Lowest level of a decomino with repulsive walls

A B · ·
C D E F
G H I J

In the union of these 10 unit squares, a particle has the energy ∫|∇ψ|² + ∮αψ², so that ∂ψ/∂n + αψ = 0 on the boundary. Here α = 5 on every wall. Bound the lowest eigenvalue λ, in the continuum. Then bound the probabilities of some well-occupied squares.

Bounds, including those on probabilities, are rounded outwards (lower ones down, upper ones up). Gaps and the probabilities' ranges come from the printed bounds.

A constant ψ gives λ ≤ (5×14)/10 = 7. Along a straight run of squares, the energy per unit probability is at least the lowest level of an interval with the same length and end coefficients.

direction | runs | length | α at the ends | level ≥
along x | AB | 2 | 5, 5 | 1.726
along x | CDEF, GHIJ | 4 | 5, 5 | 0.510
along y | ACG, BDH | 3 | 5, 5 | 0.856
along y | EI, FJ | 2 | 5, 5 | 1.726

No square's two runs are cheaper than C's, so slicing gives λ ≥ 1.366.

From above, try a piecewise bilinear ψ with these corner values:

 1  3  0  ·  ·
 4 16  7  3  1
 4 18 20 12  2
 1  4  5  3  1

Summed over A to J, ∫|∇ψ|² = (778 + 852 + 1024 + 532 + 958 + 430 + 988 + 1276 + 1050 + 430)/6 = 4159/3 and ∫ψ² = (1660 + 1938 + 4480 + 8608 + 4444 + 928 + 2104 + 5608 + 4116 + 928)/36 = 17407/18. The integral of ψ² is 137 where α = 5. So λ ≤ 2868/1339 ≤ 2.142.

Hersch's method gives each shared edge its own number p, and adds p∫ψ² over that edge to the energy on one side and −p∫ψ² on the other, which changes nothing in total. Each square then separates into intervals with these Robin coefficients at their ends (α at walls), and λ is at least the lowest square's level. The table gives each interval's two coefficients and its ground state, with rounded constants and coordinates measured within the square, and adds up the exact levels, each rounded down.

square | x ends: ground state | y ends: ground state | level ≥
A | (5, −0.32): sin(1.07x + 0.21) | (−0.53, 5): sin(0.842(1−y) + 0.17) | 1.143 + 0.709 = 1.852
B | (0.32, 5): sin(1.49(1−x) + 0.29) | (−0.97, 5): sinh(0.595(1−y) + 0.12) | 2.226 − 0.355 = 1.871
C | (5, −0.38): sin(1.01x + 0.20) | (0.37, 0.53): cos(0.912y − 0.39) | 1.023 + 0.831 = 1.854
D | (0.38, 0.51): cos(0.908x − 0.40) | (0.26, 0.97): cos(1.01y − 0.25) | 0.824 + 1.028 = 1.852
E | (−0.51, 0.78): sinh(0.343(1−x) + 0.47) | (0.15, 5): sin(1.40(1−y) + 0.27) | −0.118 + 1.970 = 1.852
F | (−0.78, 5): sin(0.364(1−x) + 0.073) | (0, 5): cos(1.31y) | 0.132 + 1.726 = 1.858
G | (5, −0.48): sin(0.904x + 0.18) | (5, −0.37): sin(1.02y + 0.20) | 0.816 + 1.044 = 1.860
H | (0.48, 0.17): cos(0.773x − 0.56) | (5, −0.26): sin(1.12y + 0.22) | 0.596 + 1.259 = 1.855
I | (−0.17, 0.78): cos(0.628x + 0.26) | (5, −0.15): sin(1.21y + 0.24) | 0.394 + 1.464 = 1.858
J | (−0.78, 5): sin(0.364(1−x) + 0.073) | (5, 0): cos(1.31(1−y)) | 0.132 + 1.726 = 1.858

Hence λ ≥ 1.852, set by A, D and E. Subdividing tightens this. Each row below uses the optimal p on its grid for the lower bound, and Rayleigh–Ritz with piecewise biquadratic functions for the upper one. Graded parts grow as 1:3:5:… from both ends.

parts per side | numbers p | functions | lower | upper | gap/upper | time
1 | 13 | 55 | 1.856 | 1.895 | 2.1% | 6 ms
2 equal | 66 | 189 | 1.875 | 1.890 | 0.79% | 10 ms
4 graded | 292 | 697 | 1.8846 | 1.8888 | 0.22% | 30 ms
8 graded | 1224 | 2673 | 1.8875 | 1.8887 | 0.064% | 80 ms
16 graded | 5008 | 10465 | 1.88833 | 1.88862 | 0.015% | 0.4 s

Add a potential ±v where the ground state has probability P. As a trial state it gives λ(±v) ≤ λ ± vP, so with λ ≤ 1.88862, Hersch's lower bounds on λ(+v) and λ(−v) confine P.

place | v | λ(+v) ≥ | λ(−v) ≥ | proved range of P | best trial state
D | 0.1 | 1.91439 | 1.86135 | 25.7% to 27.3% | 26.5%
H | 0.2 | 1.91896 | 1.85580 | 15.1% to 16.5% | 15.8%
E | 0.1 | 1.90093 | 1.87487 | 12.3% to 13.8% | 13.0%
C | 0.2 | 1.91204 | 1.86255 | 11.7% to 13.1% | 12.4%